Classical Heisenberg spins on the bcc lattice, with J₁, J₂, J₃, J₄ and J₅

The infinite bcc lattice consists of the integer points (x, y, z) with all three coordinates even or all odd, with metric R² = x² + y² + z². Each site has a classical unit vector S in three dimensions, and H = Σ J Sᵢ·Sⱼ, counting each pair once, with couplings labelled by symmetry class.

class | R² | example | pairs per site
1 | 3 | (0,0,0) to (1,1,1) | 4
2 | 4 | (0,0,0) to (2,0,0) | 3
3 | 8 | (0,0,0) to (2,2,0) | 6
4 | 11 | (0,0,0) to (3,1,1) | 12
5 | 12 | (0,0,0) to (2,2,2) | 4

Bound the ground-state energy per site, E₀, for (J₁, J₂, J₃, J₄, J₅) = (4, −2, −2, −2, 1), (−8, 8, 6, 3, 4), (8, 6, −7, −6, 3) and (5, −4, 4, −1, −1).

Decimal bounds are rounded outwards (lower ones down, upper ones up). The field that saturates the spins is rounded up, and gaps come from the printed bounds.

The Luttinger–Tisza method relaxes |S| = 1 on every site to ⟨|S|²⟩ = 1 on average. The energy is then a quadratic form in Fourier modes, so E₀ ≥ min λ(k), where λ is Λ = ½ Σ J e^(ik·r), summed over the separations r. Here k·r = ux + vy + wz.
Λ = 4J₁ cos u cos v cos w + J₂(cos 2u + cos 2v + cos 2w) + 2J₃(cos 2u cos 2v + cos 2u cos 2w + cos 2v cos 2w) + 4J₄(cos 3u cos v cos w + cos u cos 3v cos w + cos u cos v cos 3w) + 4J₅ cos 2u cos 2v cos 2w

Symmetric points of the zone give:
k₁ = (0°, 0°, 0°): 4J₁ + 3J₂ + 6J₃ + 12J₄ + 4J₅
k₂ = (180°, 0°, 0°): 3J₂ + 6J₃ + 4J₅ − 4J₁ − 12J₄
k₃ = (90°, 90°, 0°): 4J₅ − J₂ − 2J₃
k₄ = (90°, 90°, 90°): 6J₃ − 3J₂ − 4J₅

For (4, −2, −2, −2, 1), in terms of each class's mean C = ⟨Sᵢ·Sⱼ⟩, the energy per site is E = 16C₁ − 6C₂ − 12C₃ − 24C₄ + 4C₅ ≥ −62. A squared sum of the spins a, b, c, … of a cluster is never negative, and averaging it over the cluster's symmetry images constrains these means. Brackets give the classes of its pairs. Elaborate squares can do better than simple ones, but are listed only where they match the best bound from λ.
On the square a (0,0,0), b (2,0,0), c (0,2,0), d (2,2,0) [ab, ac, bd, cd in class 2; ad, bc in 3], ⟨|a − b − c + d|²⟩ = 4 − 8C₂ + 4C₃, so L₁ = 1 − 2C₂ + C₃ ≥ 0.
On the rectangle a (2,0,0), b (0,2,0), c (1,−1,1), d (−1,1,1) [ac, bd in 1; ab, cd in 3; ad, bc in 4], ⟨|b + d − a − c|²⟩ = 4 + 4C₁ − 4C₃ − 4C₄, so L₂ = 1 + C₁ − C₃ − C₄ ≥ 0.
On the rectangle a (0,0,0), b (2,2,0), c (0,0,2), d (2,2,2) [ac, bd in 2; ab, cd in 3; ad, bc in 5], ⟨|a − b − c + d|²⟩ = 4 − 4C₂ − 4C₃ + 4C₅, so L₃ = 1 − C₂ − C₃ + C₅ ≥ 0.
On a (1,1,−1), b (−2,0,0), c (0,0,0), d (1,−1,1), e (0,2,2) [ac, cd in 1; bc in 2; ad, ce in 3; ab, ae, bd, de in 4; be in 5], ⟨|a − 2b + c + 2d − 2e|²⟩ = 14 + 6C₁ − 4C₂ − 24C₄ + 8C₅, so L₄ = 7 + 3C₁ − 2C₂ − 12C₄ + 4C₅ ≥ 0. So E + 22 = (32/17)L₁ + (228/17)L₂ + (8/17)L₃ + (15/17)L₄ + (1/17)(1 − C₁) ≥ 0.
In floating point, λ = −22, −6, 10, −10 at the symmetric points. The least found is −22, at k₁.
Collinear spins at azimuth k·r on the site at r, with k = (0°, 0°, 0°), all at polar angle 90° (as whenever none is given), have C = (1, 1, 1, 1, 1) and E = −22. So E₀ = −22. Relative to the size of the upper bound, the gaps were 182% (bonds) and 0 (squares).

For (−8, 8, 6, 3, 4), E = −32C₁ + 24C₂ + 36C₃ + 36C₄ + 16C₅ ≥ −144.
On a (2,0,0), b (0,2,0), c (−1,−1,1), d (1,1,1), e (2,0,2), f (0,2,2) [ad, bd, de, df in 1; ae, bf in 2; ab, cd, ef in 3; ac, bc, ce, cf in 4; af, be in 5], ⟨|a + b + c − d + e + f|²⟩ = 6 − 8C₁ + 4C₂ + 2C₃ + 8C₄ + 4C₅, so L₅ = 3 − 4C₁ + 2C₂ + C₃ + 4C₄ + 2C₅ ≥ 0.
On a (0,0,0), b (2,0,0), c (0,2,0), d (1,1,1), e (0,0,2), f (2,2,2) [ad, bd, cd, de, df in 1; ab, ac, ae in 2; bc, be, bf, ce, cf, ef in 3; af in 5], ⟨|a + b + c − d + e + f|²⟩ = 6 − 10C₁ + 6C₂ + 12C₃ + 2C₅, so L₆ = 3 − 5C₁ + 3C₂ + 6C₃ + C₅ ≥ 0.
On a (2,0,0), b (0,2,0), c (3,1,1), d (1,3,1), e (0,0,2), f (1,1,3) [ac, bd, ef in 1; ab, ae, be, cd, cf, df in 3; ad, af, bc, bf, ce, de in 4], ⟨|a + b + c + d + e + f|²⟩ = 6 + 6C₁ + 12C₃ + 12C₄, so L₇ = 1 + C₁ + 2C₃ + 2C₄ ≥ 0.
On a (0,0,0), b (2,0,0), c (0,2,0), d (3,1,1), e (1,3,1), f (1,1,3) [bd, ce in 1; ab, ac in 2; bc, de, df, ef in 3; ad, ae, af, be, bf, cd, cf in 4], ⟨|a + b + c + d + e + f|²⟩ = 6 + 4C₁ + 4C₂ + 8C₃ + 14C₄, so L₈ = 3 + 2C₁ + 2C₂ + 4C₃ + 7C₄ ≥ 0.
On a (2,0,0), b (0,2,0), c (−1,−1,1), d (2,0,2), e (0,2,2) [ad, be in 2; ab, de in 3; ac, bc, cd, ce in 4; ae, bd in 5], L₉ = ⟨|a + b + c + d + e|²⟩ = 5 + 4C₂ + 4C₃ + 8C₄ + 4C₅ ≥ 0. So E + 564/17 = (84/17)L₅ + (56/17)L₆ + (48/17)L₇ + (12/17)L₈ + (12/17)L₉ ≥ 0.
Here λ = 80, 72, −4, −4 at the symmetric points. A numerical search suggests the line k = (q, q, q). Along it, with t = cos q, λ = 128t⁶ + 144t⁵ − 48t⁴ − 140t³ − 4, which is least at t = 0.6669. The least found is −24.7627, at k = (48.2°, 48.2°, 48.2°). A grid of N steps along each reciprocal period misses at most B(2π/N)²/8, where B sums bounds on Λ's second derivatives in those phases. With B = 534, the grids N = 8, 64, 8192 (refined only where needed, in interval arithmetic) have the least λ = −24.0416, −24.7256, −24.7627, and so prove E₀ ≥ −65.3, −25.37, −24.7628, in 1 s.
Coplanar spins with k = (48.2°, 48.2°, 48.2°) have C = (0.296117, −0.111469, 0.012425, −0.362133, −0.001385) and E ≤ −24.7626. So −24.7628 ≤ E₀ ≤ −24.7626. The gaps were 482% (bonds), 34% (squares) and 0.00081% (Luttinger–Tisza, all from the grid and rounding). The lower bound used only ⟨|S|²⟩ = 1, so it holds for every mode. The uniform mode has eigenvalue 80, so at magnetization M, E ≥ −24.7628 + 104.7628M², and a field h ≥ 209.53, which adds −hM, saturates the spins.

For (8, 6, −7, −6, 3), E = 32C₁ + 18C₂ − 42C₃ − 72C₄ + 12C₅ ≥ −176.
On the tetrahedron a (3,1,−1), b (0,0,0), c (0,2,0), d (3,1,1) [ad, bc in 2; ab, ac, bd, cd in 4], ⟨|b + c − a − d|²⟩ = 4 + 4C₂ − 8C₄, so L₁₀ = 1 + C₂ − 2C₄ ≥ 0. So E + 72 = 32L₂ + 2L₃ + 20L₁₀ + 8(1 − C₃) + 10(1 + C₅) ≥ 0.
Here λ = −52, 28, 20, −72 at the symmetric points. The least found is −72, at k₄.
Coplanar spins with k = (90°, 90°, 90°) have C = (0, −1, 1, 0, −1) and E = −72. So E₀ = −72. The gaps were 144% (bonds) and 0 (squares).

For (5, −4, 4, −1, −1), E = 20C₁ − 12C₂ + 24C₃ − 12C₄ − 4C₅ ≥ −72.
On the centred tetrahedron a (0,0,0), b (2,2,0), c (1,1,1), d (2,0,2), e (0,2,2) [ac, bc, cd, ce in 1; ab, ad, ae, bd, be, de in 3], L₁₁ = ⟨|a + b + c + d + e|²⟩ = 5 + 8C₁ + 12C₃ ≥ 0.
On a (−1,−1,−1), b (0,0,0), c (2,0,0), d (0,2,0), e (1,1,1), f (0,0,2) [ab, be, ce, de, ef in 1; bc, bd, bf in 2; cd, cf, df in 3; ac, ad, af in 4; ae in 5], ⟨|c + d + e + f − a − b|²⟩ = 6 + 6C₁ − 6C₂ + 6C₃ − 6C₄ − 2C₅, so L₁₂ = 3 + 3C₁ − 3C₂ + 3C₃ − 3C₄ − C₅ ≥ 0. So E + 17 = L₁₁ + 4L₁₂ ≥ 0.
Here λ = 16, 0, −8, 40 at the symmetric points. A numerical search suggests the line k = (q, 180° − q, 0). Along it, with t = cos 2q, λ = 12t² + 4t − 16, which is least at t = −1/6, where it is −49/3. The least found is −49/3, at k = (130.2°, 49.8°, 0°). With B = 240, the grids N = 8, 64, 8192 have the least λ = −16, −16.3236, −16.3333, and so prove E₀ ≥ −34.6, −16.62, −16.3334, in 0.9 s.
Coplanar spins with k = (180°, 49.8°, 49.8°) have C = (−0.416616, 0.222154, −0.101909, 0.231510, 0.027812) and E ≤ −16.3333. So −16.3334 ≤ E₀ ≤ −16.3333. The gaps were 341% (bonds), 4.1% (squares) and 0.00061% (Luttinger–Tisza, all from the grid and rounding).